3-state Potts model on the rectangular lattice, with J₁, J₂, J₄, J₅ and J₆

The infinite rectangular lattice consists of the integer points (x, y), with metric R² = x² + 2y². Each site has one of 3 colours s, and H = Σ J δ(sᵢ, sⱼ), counting each pair once, with couplings labelled by symmetry class.

class | R² | example | pairs per site
1 | 1 | (0,0) to (1,0) | 1
2 | 2 | (0,0) to (0,1) | 1
4 | 4 | (0,0) to (2,0) | 1
5 | 6 | (0,0) to (2,1) | 2
6 | 8 | (0,0) to (0,2) | 1

Bound the ground-state energy per site, E₀, for (J₁, J₂, J₄, J₅, J₆) = (−5, 1, 1, −1, 1), (−5, 4, 5, 4, 4), (12, −1, 3, 2, 2), (5, −1, 1, −1, 1), (5, 2, 5, 3, 4) and (8, 1, 1, 2, 1).

With spatial averages P = ⟨δ(sᵢ, sⱼ)⟩, the energy per site is E = J₁P₁ + J₂P₂ + J₄P₄ + 2J₅P₅ + J₆P₆. An inequality that holds in every state of a small cluster can be averaged over all the cluster's symmetry images. That makes it a linear constraint on these moments in any configuration, periodic or not. Below, a, b, c, … are the values on a cluster's sites, in order, and brackets give the classes of their pairs. Each step adds a constraint that the last optimum violates, and minimizes E again. The steps were picked from a wider search, with the final certificate known.

For (−5, 1, 1, −1, 1), E = −5P₁ + P₂ + P₄ − 2P₅ + P₆. Term by term, E ≥ −7 at the moments (P₁, P₂, P₄, P₅, P₆) = (1, 0, 0, 1, 0).
On the straight row a (0,0), b (1,0), c (2,0) [ab, bc in class 1; ac in 4], weights 1, −1, 1 give ⟨Σ N²⟩ = 3 − 4P₁ + 2P₄ ≥ 1, or L₁ = 1 − 2P₁ + P₄ ≥ 0. Here N is the total weight of the sites of one colour, and 3 integers with a given sum have the least Σ N² when as equal as possible. It was −1 at the last optimum; now linear programming gives E ≥ −6 at (1, 0, 1, 1, 0).
On the triangle a (0,0), b (2,1), c (0,2) [ab, bc in 5; ac in 6], weights 1, −1, 1 give ⟨Σ N²⟩ = 3 − 4P₅ + 2P₆ ≥ 1, or L₂ = 1 − 2P₅ + P₆ ≥ 0. It was −1; now E ≥ −5 at (1, 0, 1, 1, 1).
On (0,0), (2,0), (0,1) [ac in 2; ab in 4; bc in 5], weights 1, −1, 1 give ⟨Σ N²⟩ = 3 + 2P₂ − 2P₄ − 2P₅ ≥ 1, or L₃ = 1 + P₂ − P₄ − P₅ ≥ 0. It was −1; now E ≥ −9/2 at (1, 1/2, 1, 1/2, 0).
The certificate is E + 9/2 = 2L₁ + (1/2)L₂ + L₃ + (1 − P₁) + (1/2)P₆, in which no term is negative. From above, a search of periodic cells suggests colour 1 where y ≡ 0, 1 mod 4; otherwise colour 2 (4-site cell). Per cell 4 of 4, 2 of 4, 4 of 4, 4 of 8 and 0 of 4 pairs are alike, which matches the optimum, so E₀ = −9/2.
Relative to the ordering energy (a uniformly random configuration’s energy minus this one’s), −4/3 + 9/2 = 19/6, the gap went 79%, 47%, 16%, 0, and dropping one constraint reopens it to 47% (L₁), 16% (L₂) or 16% (L₃). For general couplings the multipliers are J₂ + J₄ on L₁, (−J₂ − 2J₅)/2 on L₂, J₂ on L₃, −J₁ − 2J₂ − 2J₄ on (1 − P₁) and (J₂ + 2J₅ + 2J₆)/2 on P₆. Varying J₅ alone, the proof holds for −3/2 ≤ J₅ ≤ −1/2. Below −3/2 the structure is beaten by colour 1 everywhere, with moments (1, 1, 1, 1, 1). Above −1/2 it is beaten by colour 1 where y ≡ 0 mod 3; colour 2 for 1; otherwise colour 3 (3-site cell), with moments (1, 0, 1, 0, 0).

For (−5, 4, 5, 4, 4), E = −5P₁ + 4P₂ + 5P₄ + 8P₅ + 4P₆. With L₁ to L₃, E ≥ −5/2 at (1/2, 0, 0, 0, 0).
On a (0,−1), b (0,0), c (2,0), d (0,1) [ab, bd in 2; bc in 4; ac, cd in 5; ad in 6], unit weights give ⟨Σ N²⟩ = 4 + 4P₂ + 2P₄ + 4P₅ + 2P₆ ≥ 4+1+1, or L₄ = −1 + 2P₂ + P₄ + 2P₅ + P₆ ≥ 0. It was −1; now E ≥ −1/2 at (1/2, 1/2, 0, 0, 0).
The certificate is E + 1/2 = (5/2)L₁ + 2L₄ + (1/2)P₄ + 4P₅ + 2P₆. Take colour 1 where 3x + 2y ≡ 0, 1, 3, 10 mod 12; colour 2 for 2, 4, 5, 7; otherwise colour 3 (12-site cell). Per cell 6 of 12, 6 of 12, 0 of 12, 0 of 24 and 0 of 12 pairs are alike, which matches the optimum, so E₀ = −1/2.
Relative to the ordering energy, 16/3 + 1/2 = 35/6, the gap went 34%, 0, and dropping one constraint reopens it to 43% (L₁) or 34% (L₄). As P₂ = 1/2 + (1/2)L₄ − (1/2)P₄ − P₅ − (1/2)P₆, any configuration within ε of E₀ has 1/2 − ε ≤ P₂ ≤ 1/2 + (1/4)ε.

For (12, −1, 3, 2, 2), E = 12P₁ − P₂ + 3P₄ + 4P₅ + 2P₆. With L₁ to L₄, E ≥ −1 at (0, 1, 0, 0, 0).
On (0,0), (0,1), (0,2) [ab, bc in 2; ac in 6], weights 1, −1, 1 give ⟨Σ N²⟩ = 3 − 4P₂ + 2P₆ ≥ 1, or L₅ = 1 − 2P₂ + P₆ ≥ 0. It was −1; now E ≥ −1/2 at (0, 1/2, 0, 0, 0).
On a (−1,0), b (0,0), c (1,0), d (2,0), e (0,1), with [ab] for δ(a, b), add these lines, whose means follow the arrows:
  2([bc] + [cd]) + [ab] → 5P₁
  [be] → P₂
  2[bd] + [ac] → 3P₄
  2[de] → 2P₅
  [ce] − [ae] → 0, in a further class 3, with R² = 3
Over 3⁵ states the least sum is 1, so L₆ = −1 + 5P₁ + P₂ + 3P₄ + 2P₅ ≥ 0. It was −1/2; now E ≥ 0 at (0, 1/2, 1/6, 0, 0).
On the sites of L₄, weights 1, −1, 1, 1 give ⟨Σ N²⟩ = 4 − 4P₂ − 2P₄ + 4P₅ + 2P₆ ≥ 1+1, or L₇ = 1 − 2P₂ − P₄ + 2P₅ + P₆ ≥ 0. It was −1/6; now E ≥ 1/8 at (0, 1/2, 1/8, 1/16, 0).
On (−3,0), (0,0), (1,0) [bc in 1; ab in a further class 7′, with R² = 9; ac in a further class 10, with R² = 16], weights −1, 1, 1 give ⟨Σ N²⟩ = 3 + 2P₁ − 2P₇′ − 2P₁₀ ≥ 1, or 1 + P₁ − P₇′ − P₁₀ ≥ 0. On the straight row a (−1,0), b (0,0), c (1,0), d (2,0) [ab, bc, cd in 1; ac, bd in 4; ad in 7′], unit weights give ⟨Σ N²⟩ = 4 + 6P₁ + 4P₄ + 2P₇′ ≥ 4+1+1, or −1 + 3P₁ + 2P₄ + P₇′ ≥ 0. On the rhombus a (0,−1), b (−2,0), c (2,0), d (0,1) [ab, ac, bd, cd in 5; ad in 6; bc in 10], unit weights give ⟨Σ N²⟩ = 4 + 8P₅ + 2P₆ + 2P₁₀ ≥ 4+1+1, or −1 + 4P₅ + P₆ + P₁₀ ≥ 0. Adding these three cancels P₇′ and P₁₀ and leaves L₈ = −1 + 4P₁ + 2P₄ + 4P₅ + P₆ ≥ 0. It was −1/2; now E ≥ 1/2 at (0, 1/2, 0, 1/4, 0).
The certificate is E − 1/2 = (1/2)L₅ + L₈ + 8P₁ + P₄ + (1/2)P₆. Take colour 1 where 2x − y ≡ 0, 1 mod 6; colour 2 for 2, 3; otherwise colour 3 (6-site cell). Per cell 0 of 6, 3 of 6, 0 of 6, 3 of 12 and 0 of 6 pairs are alike, which matches the optimum, so E₀ = 1/2.
Relative to the ordering energy, 20/3 − 1/2 = 37/6, the gap went 24%, 16%, 8.1%, 6.1%, 0, and dropping one constraint reopens it to 4.1% (L₅) or 6.1% (L₈). The simpler choice of colour 1 where x ≡ 0 mod 3; colour 2 for 1; otherwise colour 3 (3-site cell) has moments (0, 1, 0, 0, 1), so the certificate's nonzero term is P₆ = 1, and it lies (1/2)·1 = 1/2 above the lower bound.

For (5, −1, 1, −1, 1), E = 5P₁ − P₂ + P₄ − 2P₅ + P₆. With L₁ to L₈, E ≥ −2 at (0, 1, 0, 1, 1).
On the sites of L₃, weights 1, 1, −1 give ⟨Σ N²⟩ = 3 − 2P₂ + 2P₄ − 2P₅ ≥ 1, or L₉ = 1 − P₂ + P₄ − P₅ ≥ 0. It was −1; now E ≥ −3/2 at (0, 1/2, 0, 1/2, 0).
On the sites of L₆, add:
  2[cd] + [ab] + [bc] → 4P₁
  −[be] → −P₂
  2[bd] + [ac] → 3P₄
  −2[de] → −2P₅
  [ae] − [ce] → 0, in class 3
Over 3⁵ states the least sum is −1, so L₁₀ = 1 + 4P₁ − P₂ + 3P₄ − 2P₅ ≥ 0. It was −1/2; now E ≥ −4/3 at (0, 2/3, 1/3, 2/3, 1/3).
On (−3,0), (0,0), (1,0) [bc in 1; ab in 7′; ac in 10], weights −1, 1, 1 give ⟨Σ N²⟩ = 3 + 2P₁ − 2P₇′ − 2P₁₀ ≥ 1, or 1 + P₁ − P₇′ − P₁₀ ≥ 0. On the straight row a (−1,0), b (0,0), c (1,0), d (2,0) [ab, bc, cd in 1; ac, bd in 4; ad in 7′], unit weights give ⟨Σ N²⟩ = 4 + 6P₁ + 4P₄ + 2P₇′ ≥ 4+1+1, or −1 + 3P₁ + 2P₄ + P₇′ ≥ 0. On a (0,−1), b (−2,0), c (0,0), d (2,0), e (0,1) [ac, ce in 2; bc, cd in 4; ab, ad, be, de in 5; ae in 6; bd in 10], weights −1, 1, 1, 1, −1 give ⟨Σ N²⟩ = 5 − 4P₂ + 4P₄ − 8P₅ + 2P₆ + 2P₁₀ ≥ 1, or 2 − 2P₂ + 2P₄ − 4P₅ + P₆ + P₁₀ ≥ 0. Adding these three cancels P₇′ and P₁₀ and leaves L₁₁ = 2 + 4P₁ − 2P₂ + 4P₄ − 4P₅ + P₆ ≥ 0. It was −1/3; now E ≥ −5/4 at (0, 3/4, 1/2, 3/4, 1/2).
The certificate is E + 5/4 = (1/2)L₂ + (1/4)L₅ + (1/4)L₁₁ + 4P₁. Take colour 1 at (0,0), (0,3); colour 2 at (0,1), (0,2); otherwise colour 3, with periods (2,2), (2,−2) (8-site cell). Per cell 0 of 8, 6 of 8, 4 of 8, 12 of 16 and 4 of 8 pairs are alike, which matches the optimum, so E₀ = −5/4.
Relative to the ordering energy, 4/3 + 5/4 = 31/12, the gap went 29%, 9.7%, 3.2%, 0, and dropping one constraint reopens it to 15% (L₂), 6.5% (L₅) or 3.2% (L₁₁). For general couplings the multipliers are (−J₄ − 2J₅)/2 on L₂, (2J₅ + 2J₆ − J₂)/4 on L₅, −J₂ − J₄ − 2J₅ − 2J₆ on L₉, (J₂ + 2J₄ + 2J₅ + 2J₆)/4 on L₁₁ and J₁ − J₂ − 2J₄ − 2J₅ − 2J₆ on P₁. Varying J₅ alone, the proof holds for −3/2 ≤ J₅ ≤ −1. Below −3/2 the structure is beaten by colour 1 where x ≡ 0 mod 2; otherwise colour 2 (2-site cell), with moments (0, 1, 1, 1, 1).

For (5, 2, 5, 3, 4), E = 5P₁ + 2P₂ + 5P₄ + 6P₅ + 4P₆. With L₁ to L₁₁, E ≥ 33/16 at (1/16, 5/16, 0, 3/16, 0).
On (−3,0), (0,0), (1,0) [bc in 1; ab in 7′; ac in 10], weights −1, 1, 1 give ⟨Σ N²⟩ = 3 + 2P₁ − 2P₇′ − 2P₁₀ ≥ 1, or 1 + P₁ − P₇′ − P₁₀ ≥ 0. On the straight row a (−1,0), b (0,0), c (1,0), d (2,0) [ab, bc, cd in 1; ac, bd in 4; ad in 7′], unit weights give ⟨Σ N²⟩ = 4 + 6P₁ + 4P₄ + 2P₇′ ≥ 4+1+1, or −1 + 3P₁ + 2P₄ + P₇′ ≥ 0. On a (0,−1), b (−2,0), c (0,0), d (2,0), e (0,1) [ac, ce in 2; bc, cd in 4; ab, ad, be, de in 5; ae in 6; bd in 10], unit weights give ⟨Σ N²⟩ = 5 + 4P₂ + 4P₄ + 8P₅ + 2P₆ + 2P₁₀ ≥ 4+4+1, or −2 + 2P₂ + 2P₄ + 4P₅ + P₆ + P₁₀ ≥ 0. Adding these three cancels P₇′ and P₁₀ and leaves L₁₂ = −2 + 4P₁ + 2P₂ + 4P₄ + 4P₅ + P₆ ≥ 0. It was −3/8; now E ≥ 9/4 at (1/4, 1/2, 0, 0, 0).
The certificate is E − 9/4 = (1/2)L₄ + (3/4)L₈ + (1/2)L₁₂ + P₄ + (9/4)P₆. Take colour 1 where 3x + 2y ≡ 0, 1, 2, 3 mod 12; colour 2 for 8, 9, 10, 11; otherwise colour 3 (12-site cell). Per cell 3 of 12, 6 of 12, 0 of 12, 0 of 24 and 0 of 12 pairs are alike, which matches the optimum, so E₀ = 9/4.
Relative to the ordering energy, 22/3 − 9/4 = 61/12, the gap went 3.7%, 0, and dropping one constraint reopens it to 3.7% (L₁₂). Dropping just L₄ or L₈ costs nothing. As P₁ = 1/4 − (1/2)L₄ − (1/4)L₈ + (1/2)L₁₂ − P₄ + (1/4)P₆, any configuration within ε of E₀ has 1/4 − ε ≤ P₁ ≤ 1/4 + ε.

For (8, 1, 1, 2, 1), E = 8P₁ + P₂ + P₄ + 4P₅ + P₆. With L₁ to L₁₂, E ≥ 3/4 at (0, 1/4, 1/2, 0, 0).
The certificate is E − 3/4 = (1/2)L₄ + (1/4)L₈ + 7P₁ + 2P₅ + (1/4)P₆. Take colour 1 where 3x + 2y ≡ 0, 1, 2, 7 mod 12; colour 2 for 4, 5, 6, 11; otherwise colour 3 (12-site cell). Per cell 0 of 12, 3 of 12, 6 of 12, 0 of 24 and 0 of 12 pairs are alike, which matches the optimum, so E₀ = 3/4.
Relative to the ordering energy, 5 − 3/4 = 17/4, dropping one constraint reopens the gap to 5.9% (L₄) or 2.0% (L₈). The simpler choice of colour 1 where 3x + 2y ≡ 0, 1 mod 6; colour 2 for 2, 3; otherwise colour 3 (6-site cell) has moments (0, 0, 1, 0, 0), so the certificate's nonzero term is L₈ = 1, and it lies (1/4)·1 = 1/4 above the lower bound.

The searches whose results were kept took 0.3 s.